Order of two Bloch levels at M in a tetragonal lattice with space group P4/mmm

A particle in the infinite continuum has H = −∇² + V, with

V = −0.2 C₁ − 0.2 C₂
C₁ = cos z
C₂ = cos x cos z + cos y cos z

The coordinates are the phases bᵢ·r of the cell's reciprocal basis, so ∇² = ∂x² + ∂y² + 0.75∂z², with energies in units of ħ²b₁²/2m. Reciprocal vectors G = (h, j, l) have integer entries, and |G|² = h² + j² + 0.75l².

At Bloch vector k = (1/2, 1/2, 0), sector A is even under (x, y, z) → (−x, y, z), (−y, −x, z) and (x, y, −z). Sector B is even under (−y, −x, z) and (x, y, −z), and odd under (−x, y, z). Bound their lowest levels, E_A and E_B, and Δ = E_B − E_A.

Bounds are rounded outwards (lower ones down, upper ones up). Percentages, and bounds on Δ for this V, come from the printed numbers.

Term by term, V ≥ v = −(0.2×1 + 0.2×2) = −0.6.

Sector A has symmetrized waves of kinetic energy 0.5, 1.25, 2.5, …, of which six are needed.

function | kinetic energy t | mean square
f₁ = cos(x/2) cos(y/2) | 0.5 | 1/4
f₂ = cos(x/2) cos(y/2) cos z | 1.25 | 1/8
f₃ = cos(3x/2) cos(y/2) + cos(x/2) cos(3y/2) | 2.5 | 1/2
f₄ = cos(3x/2) cos(y/2) cos z + cos(x/2) cos(3y/2) cos z | 3.25 | 1/4
f₅ = cos(x/2) cos(y/2) cos 2z | 3.5 | 1/8
f₆ = cos(3x/2) cos(y/2) cos 2z + cos(x/2) cos(3y/2) cos 2z | 5.5 | 1/4

C₁f₁ = f₂
C₂f₁ = f₂ + (1/2) f₄
Vf₁ = −0.4 f₂ − 0.1 f₄
C₁f₂ = (1/2) f₁ + (1/2) f₅
C₂f₂ = (1/2) f₁ + (1/4) f₃ + (1/2) f₅ + (1/4) f₆
Vf₂ = −0.2 f₁ − 0.05 f₃ − 0.2 f₅ − 0.05 f₆

So f₁ has energy θ = 0.5, and squared couplings (after normalization) w₂ = 0.4²/2 = 0.08 and w₄ = 0.1² = 0.01. Orthogonal to f₁ and f₂, H ≥ t + v ≥ 2.5 − 0.6 = 1.9. So E = 0.398 is a lower bound if the Schur complement of H − E on f₁ and f₂ is nonnegative. Each other function lowers that by at most the product of its couplings over t + v − E, which leaves 1/4 × [[a, b], [b, c]], with
a = 0.102 − 0.01/2.252 ≥ 0.0975
c = 0.426 − 0.005/1.502 − 0.02/2.502 − 0.0025/4.502 ≥ 0.4141
b = −0.2
As a > 0 and ac ≥ b², E_A ≥ 0.398. From above, f₁ + u f₂ has energy (0.5 − 0.4 u + 0.625 u²)/(1 + 0.5 u²), and u = 0.47 gives E_A ≤ 0.406.

Sector B starts at t = 0.5, 1.25, 2.5, …, of which ten are needed.

function | t | mean square
g₁ = sin(x/2) sin(y/2) | 0.5 | 1/4
g₂ = sin(x/2) sin(y/2) cos z | 1.25 | 1/8
g₃ = sin(3x/2) sin(y/2) + sin(x/2) sin(3y/2) | 2.5 | 1/2
g₄ = sin(3x/2) sin(y/2) cos z + sin(x/2) sin(3y/2) cos z | 3.25 | 1/4
g₅ = sin(x/2) sin(y/2) cos 2z | 3.5 | 1/8
g₆ = sin(3x/2) sin(3y/2) | 4.5 | 1/4
g₇ = sin(3x/2) sin(y/2) cos 2z + sin(x/2) sin(3y/2) cos 2z | 5.5 | 1/4
g₈ = sin(5x/2) sin(y/2) + sin(x/2) sin(5y/2) | 6.5 | 1/2
g₉ = sin(3x/2) sin(3y/2) cos 2z | 7.5 | 1/8
g₁₀ = sin(5x/2) sin(y/2) cos 2z + sin(x/2) sin(5y/2) cos 2z | 9.5 | 1/4

C₁g₁ = g₂
C₂g₁ = −g₂ + (1/2) g₄
Vg₁ = −0.1 g₄
C₁g₄ = (1/2) g₃ + (1/2) g₇
C₂g₄ = (1/2) g₁ − (1/4) g₃ + (1/2) g₅ + (1/2) g₆ − (1/4) g₇ + (1/4) g₈ + (1/2) g₉ + (1/4) g₁₀
Vg₄ = −0.1 g₁ − 0.05 g₃ − 0.1 g₅ − 0.1 g₆ − 0.05 g₇ − 0.05 g₈ − 0.1 g₉ − 0.05 g₁₀

Here θ = 0.5, and w₄ = 0.1² = 0.01. Keeping g₁ and g₄, with E = 0.4963 below 1.25 − 0.6:
a = 0.0037
c = 2.7537 − 0.005/1.4037 − 0.005/2.4037 − 0.01/3.4037 − 0.0025/4.4037 − 0.005/5.4037 − 0.005/6.4037 − 0.0025/8.4037 ≥ 2.74254
b = −0.1
As a > 0 and ac ≥ b², E_B ≥ 0.4963. From above, g₁ + u g₄ has energy (0.5 − 0.2 u + 3.25 u²)/(1 + u²), and u = 0.036 gives E_B ≤ 0.4964.

So far 0.0903 ≤ Δ ≤ 0.0984, which already puts A lower. Now let P project on a sector's n functions of least kinetic energy, listed above or not. Ritz's upper bound ignores the rest. Schur's lower bound keeps the couplings to them, but lowers V to −0.6 among them. Aronszajn's lowers W = V + 0.6 ≥ 0 to WP(PWP)⁻¹PW, and also bounds the second level, which Temple's inequality needs.

sector | n | Ritz (upper) | Schur | Aronszajn | Temple | (upper − best lower)/splitting | time
A | 1 | 0.50 | 0.27 | 0.32 | 0.30 | 186% | 5 ms
A | 3 | 0.4049 | 0.3987 | 0.3990 | 0.3892 | 6.1% | 4 ms
A | 7 | 0.39999 | 0.39980 | 0.39980 | 0.39908 | 0.20% | 4 ms
A | 16 | 0.39982193 | 0.39982190 | 0.39982190 | 0.39982158 | 3.1×10⁻⁵% | 5 ms
B | 1 | 0.5000 | 0.4953 | 0.4953 | 0.4333 | 4.9% | 4 ms
B | 3 | 0.5000 | 0.4953 | 0.4954 | 0.4864 | 4.8% | 4 ms
B | 7 | 0.4963597 | 0.4963561 | 0.4963562 | 0.4963327 | 0.0036% | 5 ms
B | 16 | 0.49635651 | 0.49635650 | 0.49635650 | 0.49635649 | 1.0×10⁻⁵% | 6 ms

Hence 0.09653457 ≤ Δ ≤ 0.09653461, and A is lower. Among all the levels at this k (uncertified), E_A is band 1 and E_B is band 4.

First-order perturbation theory gives Δ = 0, missing the splitting. Second order gives 0.5 − 0.08/0.75 − 0.01/2.75 ≈ 0.38969697 for A, which is provably too low, by about 10% of |Δ|. For B it gives 0.5 − 0.01/2.75 ≈ 0.49636364, which is provably too high, by about 0.0074% of |Δ|.

With λV in place of V, the two unrounded second-order sums predict Δ ≈ 0.1067 λ².

λ | predicted | certified Δ
−1 | 0.107 | [0.0965, 0.0966]
0.25 | 0.00667 | [0.00661, 0.00662]
0.5 | 0.0267 | [0.0259, 0.0260]
1 | 0.107 | [0.0965, 0.0966]
2 | 0.427 | [0.319, 0.320]
4 | 1.71 | [0.901, 0.902]